A one-dimensional mixture of three Bose gases and one Fermi gas with contact repulsion

Spinless particles fill an infinite line, with ħ = 1, total density 1 and pair potentials λc δ(x − x′). We bound the ground-state energy per particle, E, at λ = 0.02, 0.2, 1 and 2.

Species | Density | Mass | c with A | c with B | c with C | c with D
A (boson) | 0.5 | 1 | 6 | 7 | 2 | 3
B (boson) | 0.1 | 1 | 7 | 6 | 3 | 4
C (boson) | 0.1 | 1 | 2 | 3 | 3 | 3
D (fermion) | 0.3 | 1 | 3 | 4 | 3 | –

Bounds on E and e(γ) are rounded outwards (lower ones down, upper ones up). Gaps come from the printed numbers.

A Lieb–Liniger gas of density n, inverse mass μ and coupling g has the energy density μn³e(γ)/2, with γ = g/(μn). Here e rises from γ at weak coupling to π²/3, and is enclosed from its integral equation, at the unrounded γ. The lowest state of any symmetry is bosonic, so this is a lower bound for any set of species that share μ and g. Split H into such pieces, where the μ's of those that hold a species add to at most its 1/mass, and the g's of those that hold a pair to at most its λc. The pieces' energies add to a lower bound. Like fermions never meet, so their coupling counts as ∞.

λ | Piece | n | μ | g | γ | e(γ) ≥ | Energy
0.02 | ABCD | 1 | 0.059 | 0.04 | 0.678 | 0.4704 | 0.01388
0.02 | ABD | 0.9 | 0.025 | 0.02 | 0.889 | 0.5835 | 0.00532
0.02 | AB | 0.6 | 0.916 | 0.06 | 0.109 | 0.09463 | 0.00936
0.02 | CD | 0.4 | 0.0063 | 0.02 | 7.94 | 2.140 | 0.00043
0.02 | D | 0.3 | 0.9097 | ∞ | ∞ | 3.289 | 0.04039
So E ≥ 0.0693. Unused coupling: AB 0.02, BC 0.02, BD 0.02.
0.2 | ABCD | 1 | 0.37 | 0.4 | 1.08 | 0.6782 | 0.1255
0.2 | ABD | 0.9 | 0.15 | 0.2 | 1.48 | 0.8546 | 0.0467
0.2 | AB | 0.6 | 0.479 | 0.6 | 2.09 | 1.080 | 0.0559
0.2 | CD | 0.4 | 0.063 | 0.2 | 7.94 | 2.140 | 0.0043
0.2 | D | 0.3 | 0.417 | ∞ | ∞ | 3.289 | 0.0185
So E ≥ 0.250. Unused coupling: AB 0.2, BC 0.2, BD 0.2.
1 | ABCD | 1 | 0.57 | 2 | 3.51 | 1.477 | 0.4209
1 | ABD | 0.9 | 0.24 | 1 | 4.63 | 1.705 | 0.1492
1 | AB | 0.6 | 0.189 | 3 | 26.5 | 2.846 | 0.0581
1 | CD | 0.4 | 0.189 | 0.995 | 13.2 | 2.493 | 0.0151
1 | C | 0.1 | 0.241 | 0.005 | 0.207 | 0.1701 | 0.00002
1 | D | 0.3 | 0.001 | ∞ | ∞ | 3.289 | 0.00004
So E ≥ 0.643. Unused coupling: AB 1, BC 1, BD 1, CD 0.005.
2 | ABCD | 1 | 0.72 | 4 | 5.56 | 1.855 | 0.6678
2 | ABD | 0.9 | 0.278 | 2 | 7.99 | 2.145 | 0.2174
2 | A | 0.5 | 0.002 | 6 | 6000 | 3.287 | 0.0004
2 | B | 0.1 | 0.002 | 6 | 30000 | 3.288 | 3×10⁻⁶
2 | C | 0.1 | 0.28 | 2 | 71.4 | 3.113 | 0.0004
2 | D | 0.3 | 0.002 | ∞ | ∞ | 3.289 | 0.0001
So E ≥ 0.886. Unused coupling: AB 8, BC 2, BD 2, CD 2.

From above, a group of species shares one Lieb–Liniger wavefunction, with μ averaged over its particles and g over its pairs. Groups that overlap are independent, and add the mean field λc n n′ for each two of their species. Separate domains divide the line; n is then the density inside one, and its energy is weighted by its share.

λ | Group | Domain (share) | n | μ | g | γ | e(γ) ≤ | Energy
0.02 | AB | 1 (1) | 0.6 | 1 | 113/900 | 0.209 | 0.1715 | 0.01852
0.02 | C | 1 (1) | 0.1 | 1 | 0.06 | 0.600 | 0.4259 | 0.00021
0.02 | D | 1 (1) | 0.3 | 1 | ∞ | ∞ | 3.290 | 0.04442
Mean field adds 0.01580, so E ≤ 0.0790.
0.2 | A | 1 (0.89) | 50/89 | 1 | 1.2 | 2.14 | 1.097 | 0.0866
0.2 | C | 1 (0.89) | 10/89 | 1 | 0.6 | 5.34 | 1.824 | 0.0012
0.2 | D | 1 (0.89) | 30/89 | 1 | ∞ | ∞ | 3.290 | 0.0561
0.2 | B | 2 (0.11) | 10/11 | 1 | 1.2 | 1.32 | 0.7867 | 0.0325
Mean field adds 0.1438, so E ≤ 0.321.
1 | A | 1 (0.81) | 50/81 | 1 | 6 | 9.72 | 2.291 | 0.2182
1 | D | 1 (0.81) | 10/27 | 1 | ∞ | ∞ | 3.290 | 0.0677
1 | BC | 2 (0.19) | 20/19 | 1 | 3.75 | 3.56 | 1.490 | 0.1651
Mean field adds 0.5556, so E ≤ 1.007.
2 | AC | 1 (0.56) | 15/14 | 1 | 173/18 | 8.97 | 2.233 | 0.7690
2 | B | 2 (0.1) | 1 | 1 | 12 | 12.0 | 2.435 | 0.1218
2 | D | 3 (0.34) | 15/17 | 1 | ∞ | ∞ | 3.290 | 0.3842
So E ≤ 1.275.

Method | λ = 0.02 | λ = 0.2 | λ = 1 | λ = 2
E ≥, pieces of one species (0.03 s per λ) | 0.0571 | 0.120 | 0.199 | 0.222
E ≥, pieces of up to two species (0.09 s) | 0.0636 | 0.198 | 0.446 | 0.557
E ≥, pieces of up to three species (0.1 s) | 0.0689 | 0.241 | 0.580 | 0.760
E ≥, pieces of up to four species (0.2 s) | 0.0693 | 0.250 | 0.643 | 0.886
E ≤, all independent | 0.0800 | 0.349 | 1.340 | 2.503
E ≤, one group | 1.6450 | 1.645 | 1.645 | 1.645
E ≤, all apart | 0.1725 | 0.538 | 1.077 | 1.295
E ≤, best grouping | 0.0790 | 0.321 | 1.007 | 1.275
best gap/upper bound | 12% | 22% | 36% | 31%